Effective mass along ∇x from the ground state's density, in a hexagonal lattice with plane group p3m1

In the infinite continuum, H = −∇² + (∇²√ρ)/√ρ has ground state √ρ, where

ρ = 1 + 0.25 C₁ + 0.15 C₂
C₁ = sin x − sin y − sin(x − y)
C₂ = cos 2x + cos 2y + cos(2x − 2y)

The coordinates are the phases of the reciprocal basis vectors, in which ∇² = ∂x² + ∂x∂y + ∂y². For small k along ∇x the lowest band is φ|k|². Bound φ = m/m*, which is also a mean-field condensate's superfluid fraction at this density.

Bounds are rounded outwards (lower ones down, upper ones up). Percentages come from the printed numbers.

For periodic u, the state √ρ exp(iκ(x + u)) has energy κ²J, where J = ⟨ρ|∇(x + u)|²⟩ is a mean over the cell. The best u is exact to order κ², so φ = min J. Subdividing the cell proves 0.12 ≤ ρ ≤ 1.6, so φ ≥ 0.12. By Cauchy–Schwarz, any conserved current also gives a lower bound. A uniform one gives φ ≥ 1/⟨1/ρ⟩ ≥ 0.79. At fixed x, ρ averages to 1 + 0.25 sin x + 0.15 cos 2x, so the best u(x) gives the harmonic mean of that, φ ≤ 0.948.

Any u has a residual r = ∇·ρ∇(x + u), and correcting it would lower J by exactly ⟨r (−∇·ρ∇)⁻¹ r⟩. Replacing ρ there by its extremes puts the minimum between J − R/0.12 and J − R/1.6, where R = ⟨r (−∇²)⁻¹ r⟩. These 17 waves are needed, with −∇²f = tf:

wave | t | mean square
f₁ = cos x | 1 | 1/2
f₂ = cos y + cos(x − y) | 1 | 1
f₃ = sin 2x | 4 | 1/2
f₄ = sin 2y + sin(2x − 2y) | 4 | 1
f₅ = sin x | 1 | 1/2
f₆ = sin y + sin(x − y) | 1 | 1
f₇ = cos(2x − y) + cos(x + y) | 3 | 1
f₈ = sin(2x − y) + sin(x + y) | 3 | 1
f₉ = cos(x − 2y) | 3 | 1/2
f₁₀ = cos(3x − y) + cos(2x + y) | 7 | 1
f₁₁ = cos(3x − 2y) + cos(x + 2y) | 7 | 1
f₁₂ = cos(2x − 3y) + cos(x − 3y) | 7 | 1
f₁₃ = cos 3x | 9 | 1/2
f₁₄ = cos 3y + cos(3x − 3y) | 9 | 1
f₁₅ = sin(4x − 2y) + sin(2x + 2y) | 12 | 1
f₁₆ = sin 4x | 16 | 1/2
f₁₇ = sin 4y + sin(4x − 4y) | 16 | 1

∇x·∇C₁ = f₁ − 0.5 f₂ and ∇x·∇C₂ = −2 f₃ − f₄. So u = 0 has r = 0.25 f₁ − 0.125 f₂ − 0.3 f₃ − 0.15 f₄ and R = 0.25²×(1/2)/1 + 0.125²×1/1 + 0.3²×(1/2)/4 + 0.15²×1/4 ≈ 0.06375, giving 0.468 ≤ φ ≤ 0.961, which gains nothing from below. Next vary u in f₁, f₂, f₃ and f₄.

−∇·(C₁∇f₁) = f₃ + (1/4) f₆ − (3/4) f₈
−∇·(C₂∇f₁) = −(1/2) f₁ + f₁₁ + (3/2) f₁₃
−∇·(C₁∇f₂) = −f₄ − (1/2) f₅ + (1/4) f₆ + (3/4) f₈
−∇·(C₂∇f₂) = −(1/2) f₂ + f₁₀ + f₁₂ + (3/2) f₁₄
−∇·(C₁∇f₃) = f₁ − (3/2) f₇ + (5/2) f₁₀ − 3 f₁₃
−∇·(C₂∇f₃) = f₄ + 3 f₁₅ + 4 f₁₆
−∇·(C₁∇f₄) = −f₂ + (3/2) f₇ + 3 f₉ − (5/2) f₁₁ − (5/2) f₁₂ + 3 f₁₄
−∇·(C₂∇f₄) = 2 f₃ − f₄ + 3 f₁₅ + 4 f₁₇

With coefficients c₁, c₂, c₃ and c₄, J = 1 − 0.25 c₁ + 0.25 c₂ + 0.3 c₃ + 0.3 c₄ + 0.4625 c₁² + 0.25 c₁c₃ + 0.925 c₂² − 0.5 c₂c₄ + 2 c₃² + 0.3 c₃c₄ + 3.85 c₄². Near its minimum, u = 0.29 f₁ − 0.15 f₂ − 0.09 f₃ − 0.05 f₄ has J ≈ 0.9246 and
r = 0.00425 f₁ + 0.00125 f₂ + 0.0025 f₃ + 0.0185 f₄ − 0.01875 f₅ − 0.00875 f₆ − 0.015 f₇ + 0.0825 f₈ + 0.0375 f₉ + 0.07875 f₁₀ − 0.07475 f₁₁ − 0.00875 f₁₂ − 0.13275 f₁₃ + 0.07125 f₁₄ + 0.063 f₁₅ + 0.054 f₁₆ + 0.03 f₁₇.
Then R ≈ 0.00664 (its largest parts being 34% from f₈, 15% from f₁₃ and 13% from f₁₀), so 0.869 ≤ φ ≤ 0.921. The best u has the symmetry of ∇x·∇ρ, and all such waves up to a cutoff give:

symmetrized waves in u | J ≤ | φ ≥ | φ ≤ | width/(1 − φ) | time
11 with t ≤ 4 | 0.922 | 0.881 | 0.919 | 44% | 0.9 ms
30 with t ≤ 13 | 0.9155 | 0.9104 | 0.9151 | 5.5% | 5 ms
69 with t ≤ 36 | 0.91458 | 0.91413 | 0.91454 | 0.48% | 2 ms
155 with t ≤ 79 | 0.9144830 | 0.9144745 | 0.9144823 | 0.0091% | 12 ms
343 with t ≤ 181 | 0.91448093 | 0.91448086 | 0.91448092 | 7.0×10⁻⁵% | 20 ms

So 1.09351652 ≤ m*/m ≤ 1.09351660. Second order in ρ − 1 gives 1 − 0.06375, which is provably too high, by about 25% of 1 − φ.

Changing the modulation gives:

ρ | second order | certified φ
1 + 0.125 C₁ + 0.075 C₂ | 0.9841 | [0.9823, 0.9824]
1 − 0.125 C₁ − 0.075 C₂ | 0.9841 | [0.9849, 0.9850]
1 + 0.15 C₂ | 0.9831 | [0.9834, 0.9835]
1 + 0.25 C₁ | 0.9531 | [0.9500, 0.9501]